Lowest level of a polyomino of 16 squares with free and attractive walls

· · A B · ·
· C D E · ·
· F G H I J
K L M N O ·
· · · · P ·

In the union of these 16 unit squares, a particle has the energy ∫|∇ψ|² + ∮αψ², so that ∂ψ/∂n + αψ = 0 on the boundary. Here α = −1.5 along the left of K, the right of OP and the bottom of J; and α = 0 (free, or Neumann) on every other wall. Bound the lowest eigenvalue λ, in the continuum. How does λ respond to a change of one wall?

Bounds are rounded outwards (lower ones down, upper ones up). Gaps come from the printed bounds.

A constant ψ gives λ ≤ (−1.5×4)/16 = −3/8. Along a straight run of squares, the energy per unit probability is at least the lowest level of an interval with the same length and end coefficients.

direction | runs | length | α at the ends | level ≥
along x | AB | 2 | 0, 0 | 0
along x | CDE | 3 | 0, 0 | 0
along x | FGHIJ | 5 | 0, 0 | 0
along x | KLMNO | 5 | −1.5, −1.5 | −2.255
along x | P | 1 | −1.5, 0 | −2.631
along y | ADGM, BEHN | 4 | 0, 0 | 0
along y | CFL, IOP | 3 | 0, 0 | 0
along y | J | 1 | −1.5, 0 | −2.631
along y | K | 1 | 0, 0 | 0

No square's two runs are cheaper than J's, so slicing gives λ ≥ −2.631.

From above, try a piecewise bilinear ψ with these corner values:

 ·  ·  0  0  0  ·  ·
 ·  0  0  0  0  ·  ·
 ·  0  0  0  0  0  0
19  3  0  0  0  0  0
19  4  1  0  0  0  ·
 ·  ·  ·  ·  0  0  ·

Summed over A to P, ∫|∇ψ|² = (0 + 0 + 0 + 0 + 0 + 36 + 0 + 0 + 0 + 0 + 1444 + 60 + 4 + 0 + 0 + 0)/6 = 772/3 and ∫ψ² = (0 + 0 + 0 + 0 + 0 + 36 + 0 + 0 + 0 + 0 + 5278 + 174 + 4 + 0 + 0 + 0)/36 = 1373/9. The integral of ψ² is 361 where α = −1.5. So λ ≤ −5115/2746 ≤ −1.862.

Hersch's method gives each shared edge its own number p, and adds p∫ψ² over that edge to the energy on one side and −p∫ψ² on the other, which changes nothing in total. Each square then separates into intervals with these Robin coefficients at their ends (α at walls), and λ is at least the lowest square's level. The table gives each interval's two coefficients and its ground state, with rounded constants and coordinates measured within the square, and adds up the exact levels, each rounded down.

square | x ends: ground state | y ends: ground state | level ≥
A | (0, 0.5): cos(0.653x) | (−1.5, 0): cosh(1.62(1−y)) | 0.426 − 2.631 = −2.205
B | (−0.5, 0): cosh(0.772(1−x)) | (−1.08, 0): cosh(1.27(1−y)) | −0.596 − 1.604 = −2.200
C | (0, 0.63): cos(0.719x) | (−1.53, 0): cosh(1.65(1−y)) | 0.517 − 2.716 = −2.199
D | (−0.63, 0.94): sinh(0.506(1−x) + 0.60) | (−1.4, 1.5): sinh(1.39(1−y) + 1.7) | −0.257 − 1.943 = −2.200
E | (−0.94, 0): cosh(1.15(1−x)) | (−0.96, 1.08): sinh(0.940(1−y) + 1.3) | −1.322 − 0.884 = −2.206
F | (0, 1.5): cos(0.988x) | (−1.77, 1.53): cosh(1.78(1−y) + 1.3) | 0.976 − 3.160 = −2.184
G | (−1.5, 1.04): cosh(1.53(1−x) + 0.83) | (−0.51, 1.4): sin(0.368(1−y) + 0.26) | −2.332 + 0.135 = −2.197
H | (−1.04, −0.8): cosh(1.48(1−x) − 0.61) | (−0.5, 0.96): sinh(0.132(1−y) + 0.14) | −2.188 − 0.018 = −2.206
I | (0.8, −0.5): sinh(0.302x + 0.40) | (−1.3, 0): cosh(1.45(1−y)) | −0.091 − 2.106 = −2.197
J | (0.5, 0): cos(0.653(1−x)) | (−1.5, 0): cosh(1.62(1−y)) | 0.426 − 2.631 = −2.205
K | (−1.5, 1.8): sinh(1.49(1−x) + 1.2) | (0, 0): 1 | −2.207
L | (−1.8, 1.6): cosh(1.81(1−x) + 1.4) | (0, 1.77): cos(1.04y) | −3.262 + 1.080 = −2.182
M | (−1.6, 1.11): cosh(1.62(1−x) + 0.84) | (0, 0.51): cos(0.659y) | −2.636 + 0.433 = −2.203
N | (−1.11, −1.06): cosh(1.62(1−x) − 0.78) | (0, 0.5): cos(0.653y) | −2.627 + 0.426 = −2.201
O | (1.06, −1.5): cosh(1.53x + 0.86) | (−0.5, 1.3): sin(0.344(1−y) + 0.26) | −2.328 + 0.118 = −2.210
P | (0, −1.5): cosh(1.62x) | (0, 0.5): cos(0.653y) | −2.631 + 0.426 = −2.205

Hence λ ≥ −2.210, set by O. Subdividing tightens this. Each row below uses the optimal p on its grid for the lower bound, and Rayleigh–Ritz with piecewise biquadratic functions for the upper one. Graded parts grow as 1:3:5:… from both ends.

parts per side | numbers p | functions | lower | upper | gap/(−upper) | time
1 | 21 | 87 | −2.206 | −2.171 | 1.6% | 10 ms
2 equal | 106 | 301 | −2.199 | −2.188 | 0.50% | 20 ms
4 graded | 468 | 1113 | −2.1937 | −2.1908 | 0.13% | 60 ms
8 graded | 1960 | 4273 | −2.19208 | −2.19135 | 0.033% | 0.2 s
16 graded | 8016 | 16737 | −2.19161 | −2.19142 | 0.0087% | 0.9 s

With a single wall changed, the same two methods give these enclosures of λ, for seven of the 14 walls.

wall | α | lower | upper
left of K | −1.5 → 0 | −2.153 | −2.152
bottom of J | −1.5 → 0 | −2.192 | −2.191
right of OP | −1.5 → 0 | −2.192 | −2.191
top of AB | 0 → ∞ | −2.192 | −2.191
top of IJ | 0 → ∞ | −2.192 | −2.191
right of BE | 0 → ∞ | −2.192 | −2.191
left of P | 0 → ∞ | −2.192 | −2.191